Delsarte–Yudin bounds for 76 axes on ℝP⁷ with the Yukawa repulsion exp(−5r)/r

N = 76 undirected axes in ℝ⁸ act as classical particles. Two at an angle θ have the distance r = sin θ. The energy E sums exp(−5r)/r over all 2850 pairs, and E₀ is its minimum.

Bounds are rounded outwards (lower ones down, upper ones up). Gaps come from the printed bounds.

Write exp(−5r)/r as f(t), with t = cos²θ. The zonal polynomials of ℝP⁷ are P₁ = (8t − 1)/7, P₂ = (40t² − 20t + 1)/21, P₃ = (896t³ − 840t² + 180t − 5)/231, P₄ = (3840t⁴ − 5376t³ + 2240t² − 280t + 5)/429, … By the addition theorem, each structure factor S_k = 1 + (1/38) Σ_pairs P_k(t) is a sum of squares. For h = Σ c_k P_k,
E = 2888 c₀ − 38 h(1) + Σ_pairs (f − h) + 38 Σ_(k≥1) c_k S_k,
so E₀ ≥ 2888 c₀ − 38 h(1) if h ≤ f and c₁, c₂, … ≥ 0.

Where should h touch f? The uniform moments are ⟨t^j⟩ = 1/8, 3/80, 1/64, … If S₁ to S_m vanished, a particle's 75 partners would have Σ t^j = 76⟨t^j⟩ − 1 = 17/2, 37/20, 3/16, … up to j = m. Rule m, the Gauss or Radau quadrature for these sums, puts w partners at each root t of a polynomial. As f's derivatives are nonnegative, its Hermite interpolant there is an h ≤ f. Each has c_k ≥ 0, and proves E₀ ≥ 38 Σ w f. The last column is the rule's own 1 + Σ w P_(m+1)(t), which no real configuration can make negative. All entries are calculated from the unrounded t and w.
m | polynomial | t (w) | f(t) | lower bound | S_(m+1)
1 | 150t − 17 | 0.113 (75) | 0.009581 | 27.30 | −1.7
2 | t(170t − 37) | 0 (35.95), 0.218 (39.05) | 0.006738, 0.01357 | 29.343 | 0.83
At m = 3, 400t² + 10t − 11 has a root outside (0, 1). Rule 2 has S₄ = 1.7, S₅ = 0.35, S₆ = 1.3, S₇ = 0.94, S₈ = 0.96, and nothing negative up to k = 14, so by duality those degrees add nothing.

For an explicit h of degree 2, round the nodes to 0, 0.2, 0.2 (doubled where h is tangent). Calculated unrounded and shown to 6 decimals, f's divided differences are
order 0: 0.006738, 0.012771, 0.012771
order 1: 0.030166, 0.043679
order 2: 0.067562
h = 0.006738 + 0.030166t + 0.067562t(t − 0.2)
= 0.006738 + 0.016654t + 0.067562t²
= 0.011353 + 0.04413 P₁ + 0.03547 P₂.
Here f − h = t(t − 0.2)² f⁽³⁾(ξ)/6 ≥ 0, h(1) = 0.09095 and E₀ ≥ 29.33.

The best of 1000 numerical descents has, numerically, 24 kinds of site, with t from 0 to 0.358. Its verified energy gives 29.343 ≤ E₀ ≤ 29.502. Random positions average 37.297, so the correlation energy (the amount that the upper bound saves) is 7.795. Relative to the correlation energy, the gap is 28% at degree 1 and 2.0% at 2.

Of the remaining gap of 0.159, Σ (f − h) supplies 74.6% (all shares are uncertified, and from unrounded values). Here the trial's pairs are assigned to the relaxed optimum's nearest shell in t:
r | partners, relaxed | partners, trial | share of gap
0.885 | 39.1 | 36.13 | 43.7%
1.000 | 35.9 | 38.87 | 30.9%
The S_k supply 25.4%. Forbidding P_k at degree 2 adds the last column to the relative gap. A 0 means zero within the solvers' tolerance.
k | c_k | relaxed S_k | trial S_k | share of gap | loss
1 | 0.0452 | 0 | 0.0020 | 2.2% | 130%
2 | 0.0377 | 0 | 0.025 | 23.2% | 26%

No slack term can exceed the gap, so a ground state has every r ≥ 0.45 (by interval bounds on the last f − h; the trial's least is 0.801) and S₁ ≤ 0.159/(38c₁) ≤ 0.093.